Classical Heisenberg spins on the triangular lattice, with J₁, J₃ and J₄

The infinite triangular lattice consists of the integer points (x, y), with metric R² = x² + xy + y². Each site has a classical unit vector S in three dimensions, and H = Σ J Sᵢ·Sⱼ, counting each pair once, with couplings labelled by symmetry class.

class | R² | example | pairs per site
1 | 1 | (0,0) to (1,0) | 3
3 | 4 | (0,0) to (2,0) | 3
4 | 7 | (0,0) to (2,1) | 6

Bound the ground-state energy per site, E₀, for (J₁, J₃, J₄) = (20, 5, −13), (−4, −1, 1), (−12, 2, −1) and (8, −2, 1).

Decimal bounds are rounded outwards (lower ones down, upper ones up). The field that saturates the spins is rounded up, and gaps come from the printed bounds.

The Luttinger–Tisza method relaxes |S| = 1 on every site to ⟨|S|²⟩ = 1 on average. The energy is then a quadratic form in Fourier modes, so E₀ ≥ min λ(k), where λ is Λ = ½ Σ J e^(ik·r), summed over the separations r. Here k·r = ux + vy.
Λ = J₁(cos u + cos(u−v) + cos v) + J₃(cos 2u + cos(2u−2v) + cos 2v) + J₄(cos(3u−v) + cos(3u−2v) + cos(2u+v) + cos(2u−3v) + cos(u+2v) + cos(u−3v))

Symmetric points of the zone give:
k₁ = (0°, 0°): 3J₁ + 3J₃ + 6J₄
k₂ = (180°, 0°): 3J₃ − J₁ − 2J₄
k₃ = (−120°, 120°): (−3J₁ − 3J₃ − 6J₄)/2

For (20, 5, −13), in terms of each class's mean C = ⟨Sᵢ·Sⱼ⟩, the energy per site is E = 60C₁ + 15C₃ − 78C₄ ≥ −153. A squared sum of the spins a, b, c, … of a cluster is never negative, and averaging it over the cluster's symmetry images constrains these means. Brackets give the classes of its pairs. Elaborate squares can do better than simple ones, but are listed only where they match the best bound from λ.
On the equilateral triangle a (0,0), b (1,0), c (0,1) [all pairs in class 1], ⟨|a + b + c|²⟩ = 3 + 6C₁, so L₁ = 1 + 2C₁ ≥ 0.
On the 5-site cluster a (2,−1), b (0,0), c (2,0), d (0,1), e (1,2) [ac, bd in class 1; ab, cd, ce, de in a further class 2, with R² = 3; ad, bc in 3; ae, be in 4], L₂ = ⟨|a + b + c + d − e|²⟩ = 5 + 4C₁ + 4C₃ − 4C₄ ≥ 0.
On a (2,0), b (3,0), c (0,1), d (0,2), e (1,3) [ab, cd in 1; ac, de in 2; ad in 3; ae, bc, bd, be, ce in 4], ⟨|c + d + e − a − 2b|²⟩ = 8 + 6C₁ − 2C₃ − 12C₄, so L₃ = 4 + 3C₁ − C₃ − 6C₄ ≥ 0. So E + 141/2 = (9/2)L₁ + 6L₂ + 9L₃ ≥ 0.
In floating point, λ = −3, 21, 3/2 at the symmetric points. A numerical search suggests the line k = (2q, q). Along it, with t = cos q, λ = −416t⁵ − 168t⁴ + 520t³ + 228t² − 116t − 51, which is least at t = 0.1682. The least found is −61.7768, at k = (160.6°, 80.3°). A grid of N steps along each reciprocal period misses at most B(2π/N)²/8, where B sums bounds on Λ's second derivatives in those phases. With B = 888, the grids N = 8, 64, 8192 (refined only where needed, in interval arithmetic) have the least λ = −51, −61.4526, −61.7768, and so prove E₀ ≥ −119.5, −62.53, −61.7769.
Coplanar spins at azimuth k·r on the site at r, with k = (160.6°, 80.3°), all at polar angle 90° (as whenever none is given), have C = (−0.202081, −0.369036, 0.565594) and E ≤ −61.7767. So −61.7769 ≤ E₀ ≤ −61.7767. Relative to the size of the upper bound, the gaps were 148% (bonds), 14% (squares) and 0.00032% (Luttinger–Tisza, all from the grid and rounding). The lower bound used only ⟨|S|²⟩ = 1, so it holds for every mode. The uniform mode has eigenvalue −3, so at magnetization M, E ≥ −61.7769 + 58.7769M², and a field h ≥ 117.56, which adds −hM, saturates the spins.

For (−4, −1, 1), E = −12C₁ − 3C₃ + 6C₄ ≥ −21.
On (0,0), (0,1), (2,1) [ab in 1; bc in 3; ac in 4], L₄ = ⟨|a − b + c|²⟩ = 3 − 2C₁ − 2C₃ + 2C₄ ≥ 0.
On a (0,−1), b (0,0), c (1,0), d (2,0), e (0,1) [ab, bc, be, cd, ce in 1; ac, de in 2; ae, bd in 3; ad in 4], L₅ = ⟨|a − b − c + d + e|²⟩ = 5 − 6C₁ + 2C₄ ≥ 0. So E + 12 = (3/2)L₄ + (3/2)L₅ ≥ 0.
Here λ = −9, −1, 9/2 at the symmetric points. A numerical search suggests the line k = (q, 0). Along it, with t = cos q, λ = 8t³ − 12t − 5, which is least at t = 0.7071. The least found is −10.6569, at k = (45°, 0°). With B = 88, the grids N = 8, 64, 8192 each have the least λ = −10.65685, and so prove E₀ ≥ −17.5, −10.77, −10.6569.
Coplanar spins with k = (45°, 0°) have C = (0.80474, 1/3, 0) and E ≤ −10.6568. So −10.6569 ≤ E₀ ≤ −10.6568. The gaps were 97% (bonds), 13% (squares) and 0.00094% (Luttinger–Tisza, all from the grid and rounding).

For (−12, 2, −1), E = −36C₁ + 6C₃ − 6C₄ ≥ −48.
On (0,0), (1,0), (2,0) [ab, bc in 1; ac in 3], ⟨|2b − a − c|²⟩ = 6 − 8C₁ + 2C₃, so L₆ = 3 − 4C₁ + C₃ ≥ 0. So E + 36 = 6L₆ + 12(1 − C₁) + 6(1 − C₄) ≥ 0.
Here λ = −36, 20, 18 at the symmetric points. The least found is −36, at k₁.
Collinear spins with k = (0°, 0°) have C = (1, 1, 1) and E = −36. So E₀ = −36. The gaps were 33% (bonds) and 0 (squares).

For (8, −2, 1), E = 24C₁ − 6C₃ + 6C₄ ≥ −36.
On a (1,−1), b (1,0), c (3,0), d (0,1), e (0,2) [ab, bd, de in 1; ad, be in 2; bc in 3; ac, ae, cd, ce in 4], ⟨|a − b + 2c + d + e|²⟩ = 8 − 2C₁ − 4C₃ + 14C₄, so L₇ = 4 − C₁ − 2C₃ + 7C₄ ≥ 0.
On a (1,−1), b (0,0), c (1,0), d (2,0), e (0,1) [ab, ac, bc, be, cd, ce in 1; ad, ae, de in 2; bd in 3], ⟨|2a + 3b + 2c − d + 2e|²⟩ = 22 + 48C₁ − 6C₃, so L₈ = 11 + 24C₁ − 3C₃ ≥ 0. So E + 16 = (6/7)L₇ + (29/28)L₈ + (33/28)(1 − C₃) ≥ 0.
Here λ = 24, −16, −12 at the symmetric points. The least found is −16, at k₂.
Collinear spins with k = (180°, 0°) have C = (−1/3, 1, −1/3) and E = −16. So E₀ = −16. The gaps were 125% (bonds) and 0 (squares).